The band edge of a layered potential

(a) A particle on the line has H = −d²/dx² + V (ħ²/2m = 1). V is periodic, and each period has layers of widths w = (1/2, 1/2, 1, 1/4, 1) and heights h = (0, 6, 8, 16, 1). Enclose the bottom E₀ of the spectrum.
(b) As in (a), with h = (0, 6, 8, 16, 3).

Bounds are rounded outwards (lower ones down, upper ones up), the free gap is rounded down, and the rank-one test's sum is rounded up. Percentages come from the rounded numbers as printed.

(a) The bottom belongs to a periodic function, and H ≥ V + W′ − W² for any W. The mean of V is μ = (3 + 8 + 4 + 1)/(13/4) = 64/13, an upper bound. With W′ = μ − V, W passes the interfaces at 0, 32/13, 25/13, −15/13, −51/13, 0 plus a constant, so centring it gives E₀ ≥ 64/13 − (83/26)² = −3561/676 > −5.268, no better than min V.

On one period −d²/dx² ≥ Δ(1 − |1⟩⟨1|), with Δ ≤ 4π²/(Σw)², the free gap, and |1⟩ the normalized constant. By Cauchy–Schwarz, H ≥ E if E < Δ and Σw/(h + Δ − E) ≤ Σw/Δ. Here 64π²/169 > 11/3 = Δ, and E = 2 passes the rank-one test: 3/10 + 3/46 + 3/29 + 3/212 + 3/8 ≤ 0.858 ≤ 39/44. So E₀ ≥ 2.

For an upper bound let g be periodic with mean zero and g″ = V − μ, so that ∫Vg = −∫g′². At depth t in each layer, the first-order correction is
  g = 137/104 − 2t/13 − 32t²/13: ∫g′² = 614/507, ∫g² = 64621/108160
  g = 5/8 − 34t/13 + 7t²/13: ∫g′² = 2803/1014, ∫g² = 6221/108160
  g = −57/104 − 27t/13 + 20t²/13: ∫g′² = 547/507, ∫g² = 12873/10816
  g = −113/104 + t + 72t²/13: ∫g′² = 1069/676, ∫g² = 121073/648960
  g = −51/104 + 49t/13 − 51t²/26: ∫g′² = 769/169, ∫g² = 136583/162240
In all ∫g′² = 1745/156, ∫g² = 143449/49920 and ∫(V − μ)g² = −613/1352. So 1 + (2/3)g gives E₀ ≤ 64/13 + (−3490/351 − 613/3042)/(13/4 + 143449/112320) < 2.683.

So 2.000 ≤ E₀ ≤ 2.683, a gap of 29% of the depth below V's mean (2.32). Numerically (uncertified) E₀ ≈ 2.6051. On the same scale the lower bounds −5.268 and 2.000 miss it by 339% and 26%, and the upper bounds 4.924 and 2.683 by 100% and 3.4%.

(b) The mean of V is μ = (3 + 8 + 4 + 3)/(13/4) = 72/13, an upper bound. With W′ = μ − V, W passes the interfaces at 0, 36/13, 33/13, 1/13, −33/13, 0 plus a constant, so centring it gives E₀ ≥ 72/13 − (69/26)² = −1017/676 > −1.51, no better than min V.

Here 64π²/169 > 11/3 = Δ, and E = 5/2 passes the rank-one test: 3/7 + 3/43 + 6/55 + 3/206 + 6/25 ≤ 0.862 ≤ 39/44. So E₀ ≥ 5/2 = 2.5.

At depth t in each layer, the first-order correction is
  g = 61/52 + 7t/13 − 36t²/13: ∫g′² = 229/338, ∫g² = 47753/81120
  g = 3/4 − 29t/13 + 3t²/13: ∫g′² = 757/338, ∫g² = 5597/81120
  g = −4/13 − 2t + 16t²/13: ∫g′² = 556/507, ∫g² = 2188/2535
  g = −14/13 + 6t/13 + 68t²/13: ∫g′² = 469/507, ∫g² = 8573/40560
  g = −33/52 + 40t/13 − 33t²/26: ∫g′² = 643/169, ∫g² = 20783/40560
In all ∫g′² = 341/39, ∫g² = 7003/3120 and ∫(V − μ)g² = −1961/10140. So 1 + (2/3)g gives E₀ ≤ 72/13 + (−2728/351 − 1961/22815)/(13/4 + 7003/7020) < 3.69.

So 2.50 ≤ E₀ ≤ 3.69, a gap of 61% of the depth below V's mean (1.94). Numerically (uncertified) E₀ ≈ 3.595. On the same scale the lower bounds −1.51 and 2.50 miss it by 263% and 56%, and the upper bounds 5.54 and 3.69 by 100% and 4.9%.